Handy–Bessis bounds for the potential 3/r⁶ − 0.1r + 0.25r² (two dimensions, ℓ = 0)

A particle in two dimensions has H = p² + V(r), with V = 3/r⁶ − 0.1r + 0.25r² and ħ = 2m = 1. Its angular momentum is ℓ = 0. Bound the lowest level of this sector, E₀.

Bounds, including derived ones, are rounded outwards (lower ones down, upper ones up). Widths come from the printed numbers.

The reduced radial function u obeys −u″ + Uu = Eu, with U = 3r⁻⁶ − 0.25r⁻² − 0.1r + 0.25r², and vanishes at the origin faster than any power. The lowest state has no node, so μₜ = ∫rᵗu dr are the moments of a positive measure. For a test function h, (H − E)h = R with
  R = −h″ + (0.25r² − 0.1r − 0.25r⁻² + 3r⁻⁶ − E)h.
At E = E₀, ∫Ru dr = 0. Taking h = rᵗ for any integer t gives
  0.25μₜ₊₂ − 0.1μₜ₊₁ − Eμₜ − 0.25(2t − 1)²μₜ₋₂ + 3μₜ₋₆ = 0
With μ₀ = 1, in terms of E, μ₁, μ₋₁, μ₂, μ₋₂, μ₃, μ₋₃ and μ₋₄,
  μ₋₆ = (20E + 2μ₁ − 5μ₂ + 5μ₋₂)/60
  μ₋₇ = (2 − 5μ₁ + 20Eμ₋₁ + 45μ₋₃)/60
  μ₋₅ = (20Eμ₁ + 5μ₋₁ + 2μ₂ − 5μ₃)/60
  μ₋₈ = (−5 + 2μ₋₁ + 20Eμ₋₂ + 125μ₋₄)/60

Their Hankel matrix must be positive, also when weighted by r. Where that fails, some h has R > 0, which the integral above forbids at E₀. At E = 1.6,
  h = r³ − 10r² + 31r − 27 + 8r⁻¹
  h″ = 6r − 20 + 16r⁻³
  R = 0.25r⁵ − 2.6r⁴ + 7.15r³ + 6.15r² − 51.15r + 64.9 − 20.55r⁻¹ + 6.75r⁻² − 15r⁻³ − 30r⁻⁴ + 93r⁻⁵ − 81r⁻⁶ + 24r⁻⁷
R is positive for r > 0, with minimum 0.047 at r ≈ 1.76. As h > 0 too, the local energy E + R/h exceeds E, and E₀ > 1.6 (Barta).
At E = 2.3,
  h = r⁴ − 17r³ + 106r² − 287r + 319.4 − 158r⁻¹ + 30r⁻²
  h″ = 12r² − 102r + 212 − 316r⁻³ + 180r⁻⁴
  R = 0.25r⁶ − 4.35r⁵ + 25.9r⁴ − 43.25r³ − 147.5r² + 694.91r − 949.82 + 432.15r⁻¹ − 145.85r⁻² + 304.5r⁻³ + 130.5r⁻⁴ − 861r⁻⁵ + 958.2r⁻⁶ − 474r⁻⁷ + 90r⁻⁸
R is positive for r > 0, with minimum 0.40 at r ≈ 3.26. Here h changes sign at r ≈ 0.724 and 4.25. Kept only where h < 0, so that hR < 0, the test function is a trial state of energy below E, so E₀ < 2.3.
The table has the best bounds found as more moments are used, each with an exactly checked h. Diagonalization guides the search for E. The interval's width is relative to the first excitation energy in this sector, E₁ − E₀ ≈ 2.20.

moments | matrix size | E₀ | width | seconds
r⁻⁵ to r³ | 5 | ≥ 0.5 | — | 0.03
r⁻⁶ to r⁴ | 6 | ≥ 0.5 | — | 0.04
r⁻⁷ to r⁵ | 7 | ≥ 1.68 | — | 0.05
r⁻⁸ to r⁶ | 8 | [1.68, 2.21] | 0.24 | 0.06
r⁻⁹ to r⁷ | 9 | [1.88, 2.15] | 0.12 | 0.08
r⁻¹¹ to r⁹ | 11 | [1.955, 1.988] | 0.015 | 0.1
r⁻¹³ to r¹¹ | 13 | [1.9799, 1.9836] | 0.0017 | 0.2
r⁻¹⁵ to r¹³ | 15 | [1.98159, 1.98197] | 1.7×10⁻⁴ | 0.3
r⁻¹⁷ to r¹⁵ | 17 | [1.981630, 1.981678] | 2.2×10⁻⁵ | 0.4
r⁻²¹ to r¹⁹ | 21 | [1.98166038, 1.98166095] | 2.6×10⁻⁷ | 0.8

With moments from r⁻¹¹ to r⁹: without the matrix weighted by r, only E₀ ≥ 1.2 is found.

Let E* be the lowest level for ℓ = 1. With test functions h,
  R = −h″ + (0.25r² − 0.1r + 0.75r⁻² + 3r⁻⁶ − E)h
  0.25μₜ₊₂ − 0.1μₜ₊₁ − Eμₜ − 0.25(2t + 1)(2t − 3)μₜ₋₂ + 3μₜ₋₆ = 0
  μ₋₆ = (20E + 2μ₁ − 5μ₂ − 15μ₋₂)/60
  μ₋₇ = (2 − 5μ₁ + 20Eμ₋₁ + 25μ₋₃)/60
  μ₋₅ = (20Eμ₁ − 15μ₋₁ + 2μ₂ − 5μ₃)/60
At E = 1.8,
  h = r³ − 10r² + 30r − 22 + 5r⁻¹
  h″ = 6r − 20 + 10r⁻³
  R = 0.25r⁵ − 2.6r⁴ + 6.7r³ + 9.5r² − 55.8r + 51.6 + 13.5r⁻¹ − 16.5r⁻² − 3.25r⁻³ − 30r⁻⁴ + 90r⁻⁵ − 66r⁻⁶ + 15r⁻⁷
R is positive for r > 0, with minimum 0.24 at r ≈ 1.99. Also h > 0, so E* > 1.8.
At E = 2.7,
  h = r⁴ − 18r³ + 119r² − 345r + 420 − 230r⁻¹ + 50r⁻²
  h″ = 12r² − 108r + 238 − 460r⁻³ + 300r⁻⁴
  R = 0.25r⁶ − 4.6r⁵ + 28.85r⁴ − 49.55r³ − 193.05r² + 926.5r − 1247.25 + 357.25r⁻¹ + 183r⁻² + 233.5r⁻³ + 94.5r⁻⁴ − 1035r⁻⁵ + 1260r⁻⁶ − 690r⁻⁷ + 150r⁻⁸
R is positive for r > 0, with minimum 0.56 at r ≈ 3.63. Here h changes sign at r ≈ 0.884 and 4.76, so E* < 2.7.
Moments from r⁻²¹ to r¹⁹ put E* in [2.23455902, 2.2345598], and E* − E₀ in [0.25289807, 0.25289942].